Stability against breakup of a biexciton with hole mass 5 and electron masses 10 and 1 in a plane

Four point charges move in a continuous plane, with H = Σ pᵢ²/2mᵢ + Σᵢ<ⱼ qᵢqⱼ/rᵢⱼ and ħ = 1. Particles 1 to 4 have charges −1, +1, +1, −1 and masses 10, 5, 5, 1. E is the bottom of the spectrum, at zero total momentum, with identical particles symmetric in space. Labels such as 12 name groups of particles. Is there a bound state, and by how much?

All bounds are rounded outwards (lower ones down, upper ones up), with T and the required −V rounded up. Percentages come from the printed numbers and, except the first trial function's, are rounded down.

By the HVZ theorem the continuum starts at the lowest breakup into two fragments. A trial energy proves binding only against lower bounds on those. A fragment with no attraction counts as 0, and a pair with attraction −g/r and ν = 1/mᵢ + 1/mⱼ has −2g²/ν. Triples are bounded below by a verified local energy (Barta) or by their pairs. Upper bounds come from Gaussians or from their own breakups. Rounded outwards:
12, 13: g = 1, ν = 0.3, energy [−6.6667, −6.6666]
24, 34: g = 1, ν = 1.2, energy [−1.6667, −1.6666]
123: [−7.4953, −7.4308], at least 11% below its pair 12
124, 134: [−6.6807, −6.6666], not shown to be below its pair 12
234: [−1.9795, −1.9627], at least 17% below its pair 24

The breakups, up to symmetry, are:
fragments | their charges | energy
12 + 34 | 0, 0 | [−8.3334, −8.3332]
123 + 4 | +1, −1 | [−7.4953, −7.4308]
124 + 3 | −1, +1 | [−6.6807, −6.6666]
234 + 1 | +1, −1 | [−1.9795, −1.9627]
14 + 23 | −2, +2 | 0
The lowest is 12 + 34.

A first trial function is exp(−Σ aᵢⱼrᵢⱼ²), with a₁₂ = a₁₃ = 7.4, a₂₄ = a₃₄ = 0.51 and the rest zero. Its kinetic energy is Σaν ≈ (2 × 7.4 × 0.3 + 2 × 0.51 × 1.2) ≈ 5.66. Each ⟨1/r⟩ is √(2π/Ω), where Ω is the pair's resistance in a network of conductances aᵢⱼ: Ω₁₂ = Ω₁₃ = 0.1308, Ω₁₄ = 1.048, Ω₂₃ = 0.2528, Ω₂₄ = Ω₃₄ = 1.044. The potential energy is −2 × 6.931 + 2.449 + 4.985 − 2 × 2.453 ≈ −11.33. The total, about −5.67, is 32% short of −8.3334.

Sums of such Gaussians, symmetrized and with every aᵢⱼ locally optimized as a random search adds terms, under a growing cap on their widths, give in ball arithmetic the upper bounds U. Margins are relative, and rounded down.
Gaussians | U | margin below −8.3334 | seconds
1 | −7.02 | −15.8% | 0.02
3 | −8.41 | 0.919% | 0.07
8 | −8.95 | 7.39% | 0.3
20 | −9.1271 | 9.52% | 1.0
60 | −9.1660 | 9.99% | 2.4
200 | −9.1689 | 10.0% | 12

U first passes −8.3334 with three Gaussians. The system is bound, by at least 0.835. A separate splitting of H into triples gives E ≥ −10.256, so the binding energy is at most 1.93.

In the last trial state (⟨1/r⟩ is rounded so as to raise the energy, and ⟨r⟩ is uncertified):
pairs | qᵢqⱼ | ⟨1/r⟩ | ⟨r⟩ | ⟨r⟩ of the pair alone
12, 13 | −1 | 9.4560 | 0.253 | 0.150
14 | +1 | 2.5750 | 0.652 | –
23 | +1 | 4.0321 | 0.392 | –
24, 34 | −1 | 3.0163 | 0.627 | 0.600
Its potential energy is thus V ≤ −18.337, and its kinetic energy is found to be T ≤ 24.430/m₁ + 13.110/m₂ + 13.110/m₃ + 1.4822/m₄. For other masses the same state, best dilated, gives E ≤ −V²/(4T). That proves binding if it's below each breakup whose fragments don't have opposite charges, since a 1/r tail binds any that do. For example:
change | T | E ≤ | those breakups ≥ | verdict
m₁ × 0.8 | 9.7800 | −8.595 | −7.821 (12 + 34) | bound
m₁ × 1.25 | 8.6806 | −9.683 | −8.810 (12 + 34) | bound
m₂ × 0.8 | 9.8247 | −8.556 | −8.267 (13 + 24) | bound
m₂ × 1.25 | 8.6448 | −9.723 | −9.359 (12 + 34) | bound
m₄ × 0.8 | 9.5398 | −8.811 | −8.046 (12 + 34) | bound
m₄ × 1.25 | 8.8728 | −9.474 | −8.667 (12 + 34) | bound
m₂ and m₃ × 0.8 | 10.481 | −8.020 | −7.315 (12 + 34) | bound
m₂ and m₃ × 1.25 | 8.1204 | −10.351 | −9.417 (12 + 34) | bound
At the original masses it's enough that −V ≥ 17.483 > √(4 × 9.1692 × 8.3334). The repulsions add up to at most 6.608 and can only raise thresholds, so they could all be 12% stronger.